Casimir inequalities for a spin-½ Heisenberg strip with three sites, one triangle and three squares per cell

Each cell n ∈ ℤ has spins aₙ, bₙ and cₙ of length ½ (ħ = 1), and

H = Σₙ [aₙ·bₙ + aₙ·cₙ + cₙ·aₙ₊₁ + aₙ·bₙ₊₁ + bₙ·aₙ₊₁ + cₙ·cₙ₊₁].

Bound the ground-state energy per cell, e, in exact rationals by adding angular momenta.

Bounds and percentage ranges are rounded outwards (lower ends down, upper ends up), but a fraction's decimal after ≈ is rounded to the nearest. The gap and percentages come from the printed bounds.

Averaged over n, let x = ⟨aₙ·bₙ⟩, y = ⟨aₙ·cₙ + cₙ·aₙ₊₁⟩/2, z = ⟨aₙ·bₙ₊₁ + bₙ·aₙ₊₁⟩/2 and u = ⟨cₙ·cₙ₊₁⟩, so that e = x + 2y + 2z + u. A block here is two groups of spins, with one coupling inside each and one between them. The pairs in a group of total length A add up to [A(A + 1) − Σs(s + 1)]/2, and groups of lengths A ≥ B have a scalar product in [−B(A + 1), AB]. A block's lowest level, averaged over its images under the lattice's symmetries, is a linear inequality on the means, and a linear program combines these.

Single bonds give x ≥ −3/4, y ≥ −3/4, z ≥ −3/4 and u ≥ −3/4, so e ≥ −3/4 − 3/2 − 3/2 − 3/4 = −9/2 = −4.5.

Blocks of three spins:
- b₁·(a₁ + a₂) ≥ −½×(1 + 1), so x + z ≥ −1 (the last optimum had −3/2).
- (c₁ + a₂ + c₂)² ≥ 3/4 (spin ½ or more) puts its three pairs' sum at or above (3/4 − 3×3/4)/2, so 2y + u ≥ −3/4 (was −9/4).
- b₂·(a₁ + a₃) ≥ −½×(1 + 1), so z ≥ −1/2 (was −3/4).
Then e = (x + z) + (2y + u) + z ≥ −1 − 3/4 − 1/2 = −9/4 = −2.25. An optimal point is x = −1/2, y = −1/8, z = −1/2, u = −1/2.

Blocks of four spins:
- b₂·(a₁ + a₂ + a₃) ≥ −½×(3/2 + 1), so x + 2z ≥ −5/4 (was −3/2).
Then e = (x + 2z) + (2y + u) ≥ −5/4 − 3/4 = −2. An optimal point is x = −3/4, y = −1/8, z = −1/4, u = −1/2. Such blocks of five or six gain nothing in x, y, z and u alone.

Bring in the uncoupled p = ⟨bₙ·cₙ + cₙ·bₙ₊₁⟩/2, q = ⟨bₙ·bₙ₊₁⟩, r = ⟨bₙ·cₙ₊₁ + cₙ·bₙ₊₂⟩/2 and t = ⟨bₙ·bₙ₊₂⟩, which must cancel in the end:
- With b₁ + c₁ + b₂ + c₂ + b₃ of length ½, 3/2 or 5/2, 5 a₂·(b₁ + c₁ + b₂ + c₂ + b₃) + b₁·c₁ + b₁·b₂ + b₁·c₂ + b₁·b₃ + c₁·b₂ + c₁·c₂ + c₁·b₃ + b₂·c₂ + b₂·b₃ + c₂·b₃ is at least −15/4 − 3/2 = −21/4, −25/4 + 0 = −25/4 or −35/4 + 5/2 = −25/4, so 5x + 10y + 10z + u + 4p + 2q + 2r + t ≥ −25/4.
- c₂·(c₁ + c₃) ≥ −½×(1 + 1), so u ≥ −1/2.
- With c₁ + c₂ of length 0 or 1, −2 b₂·(c₁ + c₂) + c₁·c₂ is at least 0 − 3/4 = −3/4 or −1 + 1/4 = −3/4, so u − 4p ≥ −3/4.
- With c₁ + c₂ of length 0 or 1, −2 b₁·(c₁ + c₂) + c₁·c₂ is at least 0 − 3/4 = −3/4 or −1 + 1/4 = −3/4, so u − 2p − 2r ≥ −3/4.
- b₁·b₂ ≤ ½×½, so q ≤ 1/4.
- b₁·b₃ ≤ ½×½, so t ≤ 1/4.
Then e = (1/5)(5x + 10y + 10z + u + 4p + 2q + 2r + t) + (1/2)u + (1/10)(u − 4p) + (1/5)(u − 2p − 2r) − (2/5)q − (1/5)t ≥ −5/4 − 1/4 − 3/40 − 3/20 − 1/10 − 1/20 = −15/8 = −1.875. An optimal point is x = −3/4, y = −1/16, z = −1/4, u = −1/2, p = 1/16, q = 1/4, r = 1/16, t = 1/4.

All two-group blocks of up to six among nine consecutive spins (ordered a₁, b₁, c₁, a₂, …), with 16 unknowns, stay at −15/8. The uncoupled p, q, r and t were picked with hindsight, by trying subsets of the means in this program's certificate.

From above, take products of blocks in which two groups at full length are coupled to their least total spin. The projection theorem gives the moments, and a bond between blocks has their product. Periods of 1, 2 and 3 cells were searched.
- Single spins, repeated every cell: point a₁ up and b₁, c₁ down. Then x = −1/4, y = −1/4, z = −1/4 and u = 1/4, so e ≤ −1.
- Pairs, repeated every three cells: couple c₂ with c₃ to a singlet, so that ⟨c₂·c₃⟩ = −3/4; point a₁, a₂, a₃ up and b₁, c₁, b₂, b₃ down. Then x = −1/4, y = (−2×1/4 + 4×0)/6 = −1/12, z = −1/4 and u = (2×0 − 3/4)/3 = −1/4, so e ≤ −7/6 ≈ −1.1667.
- Up to four spins, repeated every two cells: couple a₁ + a₂ (spin 1) with b₁ + b₂ (spin 1) to a singlet, so that, for example, ⟨a₁·b₁⟩ = −1/2; couple c₁ with c₂ to a singlet, so that ⟨c₁·c₂⟩ = −3/4. Then x = −1/2, y = 0, z = (−2×1/2 + 2×0)/4 = −1/4 and u = (−3/4 + 0)/2 = −3/8, so e ≤ −11/8 = −1.375.

Numerically, locally translation-invariant density matrices on 11 spins certify e ≥ −1.728 (1 s for the best cluster tried), and a matrix-product state of bond dimension 32 certifies e ≤ −1.664 (2 s). The gap between the rational bounds −15/8 and −11/8 is 0.500, about 30% of |e| ≈ 1.664. By the numerical bounds, the rational lower bound's own error is 29 to 43% of that gap.

The matrix-product state has x = −0.415, y = −0.097, z = −0.342, u = −0.371, p = 0.059, q = 0.216, r = 0.041 and t = 0.157 (uncertified). Its excess over −15/8, which includes its own error, is the sum of each inequality's slack times its multiplier:

inequality | slack | multiplier | product
5x + 10y + 10z + u + 4p + 2q + 2r + t ≥ −25/4 | 0.321 | 1/5 | 0.064
u ≥ −1/2 | 0.129 | 1/2 | 0.065
u − 4p ≥ −3/4 | 0.143 | 1/10 | 0.014
u − 2p − 2r ≥ −3/4 | 0.179 | 1/5 | 0.036
q ≤ 1/4 | 0.034 | 2/5 | 0.014
t ≤ 1/4 | 0.093 | 1/5 | 0.019

These products, from the rounded means, add up to 0.212.

With coupling J on the u bonds, e = x + 2y + 2z + Ju. Keep to coupled pairs. Other blocks then matter too:
- a₂·(b₁ + c₁ + b₂ + b₃) ≥ −½×(2 + 1), so x + y + 2z ≥ −3/2.
- a₂·(b₁ + c₁ + b₂ + c₂ + b₃) ≥ −½×(5/2 + 1), so x + 2y + 2z ≥ −7/4.

J | optimal x, y, z, u | e ≥
0 to 1 | −3/4, −1/4, −1/4, −1/4 | −7/4 − (1/4)J
1 to 4 | −3/4, −1/8, −1/4, −1/2 | −3/2 − (1/2)J